Temple's inequality by Wick ordering in two dimensions

(a) A particle in two dimensions has H = −∇² + V with V = x⁴/10 + x²y²/10 + y⁴/2 (ħ²/2m = 1). E₀ is its lowest energy. Enclose E₀ from the mean and variance of H in a Gaussian.
(b) As in (a), with V = x⁴/10 + x²y²/10 + y⁴/2 + y².
(c) As in (a), with V = x⁴/10 + x²y²/10 + y⁴/2 + 4y².

Bounds are rounded outwards (lower ones down, upper ones up), and energy variances are rounded up. Gaps and percentages come from the rounded numbers as printed.

(a) The ground state is unchanged by every reversal of coordinates that keeps V; let E₁ be the next such level. With V₀ = 4x²/9 + y²,
  V − V₀ = (1/10)(x² + y²/2 − 20/9)² + (19/40)(y² − 140/171)² − 1250/1539
V₀'s first such excited state is the one that grows as x² times its Gaussian, at 2/3 + 1 + 4/3 + 4/3 = 13/3, so E₁ ≥ 13/3 − 1250/1539 > 7/2 = ρ. If E₁ ≥ ρ, then (H − E₀)(H − ρ) ≥ 0, so a state of mean energy η < ρ and variance σ² gives Temple's bounds η − σ²/(ρ − η) ≤ E₀ ≤ η.

If a Gaussian φ² gives x the variance α, the Wick powers :x²: = x² − α, :x³: = x³ − 3αx and :x⁴: = x⁴ − 6αx² + 3α² are orthogonal, with ⟨(:xⁿ:)²⟩ = n!αⁿ. Mixed powers are their products. In them, the constant term of Hφ/φ is η and the rest gives σ².

Take φ = e^(−x²/2 − y²/2), with variances (1/2, 1/2). Then
  Hφ/φ = x⁴/10 + x²y²/10 + y⁴/2 − x² − y² + 2
    = (1/10):x⁴: + (1/10):x²y²: + (1/2):y⁴: − (13/20):x²: + (11/20):y²: + 59/40
  σ² = (1/10)²(3/2) + (1/10)²(1/4) + (1/2)²(3/2) + (13/20)²(1/2) + (11/20)²(1/2) ≤ 0.755
with 50% of that from :y⁴:. So η = 59/40 and E₀ ≥ 59/40 − 0.755/(7/2 − 59/40) = 3571/3240 > 1.102.

Take φ = e^(−3x²/8 − 5y²/8), with variances (2/3, 2/5). Then
  Hφ/φ = x⁴/10 + x²y²/10 + y⁴/2 − 9x²/16 − 25y²/16 + 2
    = (1/10):x⁴: + (1/10):x²y²: + (1/2):y⁴: − (49/400):x²: − (71/240):y²: + 7/5
  σ² = (1/10)²(128/27) + (1/10)²(64/225) + (1/2)²(384/625) + (49/400)²(8/9) + (71/240)²(8/25) ≤ 0.246
with 62% of that from :y⁴:. So η = 7/5 and E₀ ≥ 7/5 − 0.246/(7/2 − 7/5) = 449/350 > 1.282.

So 1.282 ≤ E₀ ≤ 1.400, a gap of 8.6% of the zero-point energy. Numerically (uncertified) E₀ ≈ 1.3679. On the same scale the lower bounds 1.102 and 1.282 miss it by 19% and 6.3%, and the upper bounds 1.475 and 1.400 by 7.8% and 2.3%.

(b) With V₀ = 4x²/9 + 16y²/9,
  V − V₀ = (1/10)(x² + y²/2 − 20/9)² + (19/40)(y² − 100/171)² − 1010/1539
V₀'s first such excited state is the one that grows as x² times its Gaussian, at 2/3 + 4/3 + 4/3 + 4/3 = 14/3, so E₁ ≥ 14/3 − 1010/1539 > 4 = ρ.

Take φ = e^(−x²/2 − 3y²/4), with variances (1/2, 1/3). Then
  Hφ/φ = x⁴/10 + x²y²/10 + y⁴/2 − x² − 5y²/4 + 5/2
    = (1/10):x⁴: + (1/10):x²y²: + (1/2):y⁴: − (2/3):x²: − (1/5):y²: + 221/120
  σ² = (1/10)²(3/2) + (1/10)²(1/9) + (1/2)²(8/27) + (2/3)²(1/2) + (1/5)²(2/9) ≤ 0.322
with 69% of that from :x²:. So η = 221/120 and E₀ ≥ 221/120 − 0.322/(4 − 221/120) = 37573/22200 > 1.692.

Take φ = e^(−3x²/8 − 3y²/4), with variances (2/3, 1/3). Then
  Hφ/φ = x⁴/10 + x²y²/10 + y⁴/2 − 9x²/16 − 5y²/4 + 9/4
    = (1/10):x⁴: + (1/10):x²y²: + (1/2):y⁴: − (31/240):x²: − (11/60):y²: + 641/360
  σ² = (1/10)²(128/27) + (1/10)²(16/81) + (1/2)²(8/27) + (31/240)²(8/9) + (11/60)²(2/9) ≤ 0.146
with 51% of that from :y⁴:. So η = 641/360 and E₀ ≥ 641/360 − 0.146/(4 − 641/360) > 1.714.

So 1.714 ≤ E₀ ≤ 1.781, a gap of 3.8% of the zero-point energy. Numerically (uncertified) E₀ ≈ 1.7608. On the same scale the lower bounds 1.692 and 1.714 miss it by 3.9% and 2.7%, and the upper bounds 1.842 and 1.781 by 4.6% and 1.1%.

(c) With V₀ = 4x²/9 + 4y²,
  V − V₀ = (1/10)(x² + y²/2 − 20/9)² + (19/40)(y² + 40/171)² − 800/1539
V₀'s first such excited state is the one that grows as x² times its Gaussian, at 2/3 + 2 + 4/3 + 4/3 = 16/3, so E₁ ≥ 16/3 − 800/1539 > 24/5 = ρ.

Take φ = e^(−x²/2 − y²), with variances (1/2, 1/4). Then
  Hφ/φ = x⁴/10 + x²y²/10 + y⁴/2 − x² + 3
    = (1/10):x⁴: + (1/10):x²y²: + (1/2):y⁴: − (27/40):x²: + (4/5):y²: + 429/160
  σ² = (1/10)²(3/2) + (1/10)²(1/16) + (1/2)²(3/32) + (27/40)²(1/2) + (4/5)²(1/8) ≤ 0.347
with 66% of that from :x²:. So η = 429/160 and E₀ ≥ 429/160 − 0.347/(24/5 − 429/160) > 2.517.

Take φ = e^(−3x²/8 − 9y²/8), with variances (2/3, 2/9). Then
  Hφ/φ = x⁴/10 + x²y²/10 + y⁴/2 − 9x²/16 − 17y²/16 + 3
    = (1/10):x⁴: + (1/10):x²y²: + (1/2):y⁴: − (101/720):x²: − (79/240):y²: + 47/18
  σ² = (1/10)²(128/27) + (1/10)²(64/729) + (1/2)²(128/2187) + (101/720)²(8/9) + (79/240)²(8/81) ≤ 0.0912
with 52% of that from :x⁴:. So η = 47/18 and E₀ ≥ 47/18 − 0.0912/(24/5 − 47/18) > 2.569.

So 2.569 ≤ E₀ ≤ 2.612, a gap of 1.7% of the zero-point energy. Numerically (uncertified) E₀ ≈ 2.5953. On the same scale the lower bounds 2.517 and 2.569 miss it by 3.0% and 1.0%, and the upper bounds 2.682 and 2.612 by 3.3% and 0.64%.